H in a magnetic field of 1.5 and in a cavity of radius 2: a short moment bootstrap, with its complete proof

An electron moves at distance r from a charge 1 fixed at the origin, and at distance ρ from the z axis. A magnetic field of strength 1.5 is parallel to z. In the symmetric gauge, and with spin left out, it adds 1.5²/8 times the squared distance from the axis. A hard wall confines it to r ≤ 2. E is the lowest level with angular momentum 0 about the z axis. In atomic units
  H = −∇²/2 + V, with V = 9ρ²/32 − 1/r.
A large variational calculation gives a computed E, which guides the searches but is not used in the proofs. The task is to bound E from both sides without a basis set, by a proof that can be checked by hand.

The configurations are 0 ≤ ρ ≤ r ≤ 2. The lowest state is unique and has no nodes, so it is a function of r and ρ. With Δ = ∇²,
  |∇r|² = 1, |∇ρ|² = 1, ∇r·∇ρ = ρ/r, Δr = 2/r, Δρ = 1/ρ.

Let ψ be the lowest state, ⟨X⟩ the mean of X with weight |ψ|², and g = ∇ ln ψ. For any function f, ⟨f(H − E)⟩ = 0, which after integrating by parts reads
  ⟨f|g|²/2 + f(V − E) − Δf/4⟩ = 0.
For any vector field Y, integrating by parts gives
  ⟨Y·g + div Y/2⟩ = 0,
where div(h∇v) = ∇h·∇v + hΔv. Here Y and ∇f must stay bounded near the charges, have no jumps, and grow at most like a power, so that no boundary term is left. The bootstrap keeps a few of these identities, forgets that they come from a wave function, and allows any probability distribution of the configuration and of g that satisfies them. The bound is the lowest energy of any allowed distribution. An identity that this distribution already satisfies can't improve it alone. One that it violates may not either, if other distributions tie with it. To prove a bound, add the identities with multipliers, so that f and Y become sums. Completing the square in g gives
  ⟨f(V − E) − Δf/4 + div Y/2 − |Y|²/(2f)⟩ ≤ 0, provided that f ≥ 0.
So if the function in these brackets is nowhere negative with E₀ in place of E, then (E − E₀)⟨f⟩ ≥ 0, and E ≥ E₀. “Proved” means that this was verified rigorously for all configurations by Bernstein subdivision. Proved bounds are rounded outwards. Limits are for ε → 0⁺, and a vanishing probability can still add to a mean that is large there. The distributions are rounded, so they meet even the kept identities only to within about 3% of their terms.

Each round scans a list of 10 simple identities for single additions, taking each f with its matching Y. It also looks for groups, by adding all the identities up to some degree and, if they gain, dropping the least useful in turn. It sets aside additions that gain too little, are numerically doubtful, or would bring more than 6 new identities or 11 in all. Of the rest it keeps the one with the largest estimate of ln(old gap/new gap)/(n + 1), even if another has a better bound. Here n is the number of identities added, and the gap is to the computed E. Any other additions shown are picked afterwards, and only if their bounds are worse and don't nearly tie. The tests on the distributions also come afterwards, and play no part in the choice.

Start with (1) and (2):
  (1) f = 1: ⟨|g|²⟩/2 + 9⟨ρ²⟩/32 − ⟨1/r⟩ − E = 0.
  (2) Y = ∇r: ⟨∇r·g⟩ + ⟨1/r⟩ = 0.
With f = 1 and Y = ∇r, E ≥ −0.5 is proved.
The allowed distribution with the lowest energy is about this one (computed), which no wave function has:
  probability 1 at r = 1, ρ = 0 (along the axis), with g = −∇r

Round 1. Some of the candidate identities, tested on this distribution with E = −0.5:
  (3) Y = rρ∇ρ: ⟨rρ∇ρ·g⟩ + ⟨r⟩ + ⟨ρ²/r⟩/2 = 0.
    Here the left side is 0 + 1.00 + 0 ≈ 1.00.
  (4) f = r: ⟨r|g|²⟩/2 − ⟨1/r⟩/2 − 1 + 9⟨rρ²⟩/32 − E⟨r⟩ = 0.
    Here the left side is 0.50 − 0.50 − 1.00 + 0 + 0.50 ≈ −0.50.
  (5) Y = r∇r: ⟨r∇r·g⟩ + 3/2 = 0.
    Here the left side is −1.00 + 1.50 ≈ 0.50.
Adding identities to those kept so far would give (computed):
  (3): E ≥ −0.28
  (4) and (5): no gain (meaning under about 1% of what is left to gain)
Keep (3). With f = 1 and Y = 1.14∇r + 0.24rρ∇ρ, E ≥ −0.29 is proved.
The allowed distribution with the lowest energy is about this one (computed), which no wave function has:
  probability 0.88 at r = 0.74, ρ = 0 (along the axis), with g = −1.14∇r
  probability 0.12 at r = 2, ρ = 2 (at the wall, perpendicular to the axis), with g = −1.14∇r − 0.96∇ρ

Round 2. Some of the candidate identities, tested on this distribution with E = −0.29:
  (6) Y = ρ²∇r: ⟨ρ²∇r·g⟩ + 2⟨ρ²/r⟩ = 0.
    Here the left side is −1.01 + 0.48 ≈ −0.53.
  (7) Y = ρ∇ρ: ⟨ρ∇ρ·g⟩ + 1 = 0.
    Here the left side is −0.50 + 1.00 ≈ 0.50.
  (5) as above.
    Here the left side is −1.25 + 1.50 ≈ 0.25.
Adding identities to those kept so far would give (computed):
  (6): E ≥ −0.24
  (5) and (7): E ≥ −0.19
  (5): E ≥ −0.24
  (7): E ≥ −0.22
Keep (5) and (7). The optimum is near f = 1 and Y = (1.02 + 0.101r)∇r + (0.136ρ + 0.126rρ)∇ρ.
One more round was tried, but did not end in a better proved bound. The best bound proved along the way, by Bernstein subdivision, is E ≥ −0.21, with f = 1 and Y = (1.013 + 0.1r)∇r + (0.14ρ + 0.12rρ)∇ρ.

For a short proof, settle for E₀ = −0.22. Try larger and larger scales for the multipliers, rounding them to whole numbers one at a time and optimizing the rest again. The shortest proof found has f = 40 and Y = (40 + 4r)∇r + (6ρ + 5rρ)∇ρ. Then
  Δf = 0
  div Y = 80/r + 24 + 10r + 5ρ²/r
  |Y|² = (40 + 4r)² + (6ρ + 5rρ)² + 2ρ(40 + 4r)(6ρ + 5rρ)/r
  U = f(V − E₀) − Δf/4 + div Y/2 = 20.8 + 5r + 2.5ρ²/r + 11.25ρ²
No term of f is negative, so it remains to show that 2fU ≥ |Y|². Multiply by D = 10r, which is positive:
  2DU = 416r + 100r² + 50ρ² + 225rρ²
  D|Y|² = 16000r + 3200r² + 4800ρ² + 160r³ + 4840rρ² + 1000r²ρ² + 250r³ρ²
  N = D(2fU − |Y|²) = 640r + 800r² − 2800ρ² − 160r³ + 4160rρ² − 1000r²ρ² − 250r³ρ²
Put r = 2v and ρ = 2vw, with 0 ≤ v ≤ 1 and 0 ≤ w ≤ 1. Then
  N = 320vN₁
  N₁ = 4 + 10v − 4v² − 35vw² + 104v²w² − 50v³w² − 25v⁴w² = 3w²(1 − 4v + 3v²)² + 2(1 − w²)(2 + v) + w²(1 − v)(w² + 22v³) + (1 − v)(1 − w²)(8v + w²) + 30v²w²(1 − v²) + 4v²
In the final forms, every term is a product of squares and of factors that are nonnegative in the allowed ranges, so N ≥ 0 everywhere, and E ≥ −0.22.

For an upper bound, try ψ = P, with P equal to (4 − r²) times a polynomial. With the parameters optimized (computed), a constant polynomial gives 0.469.
For one more term in it, eight candidates are tried. The best, and a few of those that do clearly worse, would give:
  rρ²: 0.287
  r² − ρ²: 0.408
  r: 0.084
  r⁴: 0.296
  r²: 0.176
Keep r.
The other seven are tried for the next term, and are listed in the same way:
  rρ²: 0.076
  r³: 0.042
  ρ⁴: 0.077
  r²: 0.037
  ρ²: 0.083
Keep r².

Take S = 0 and P = (4 − r²)(5 − 4r + r²). By the variational principle E ≤ ⟨WP² + |∇P|²/2⟩/⟨P²⟩, where ⟨X⟩ is now the mean of X over the allowed region. Here
  W = V + ΔS/2 − |∇S|²/2 = 9ρ²/32 − 1/r
  P² = 400 − 640r + 216r² + 192r³ − 167r⁴ + 24r⁵ + 18r⁶ − 8r⁷ + r⁸
  |∇P|²/2 = 2(8 + r − 6r² + 2r³)²
Averaged over directions, ρ² → 2r²/3. The radial integral has the weight r², with r from 0 to 2. Every integrand is then a polynomial.
With the exact means, ⟨P²⟩ = 6112/385 and ⟨WP² + |∇P|²/2⟩ ≈ 0.5917, which proves E ≤ 0.038.

Together, −0.22 ≤ E ≤ 0.038, a window of 0.258.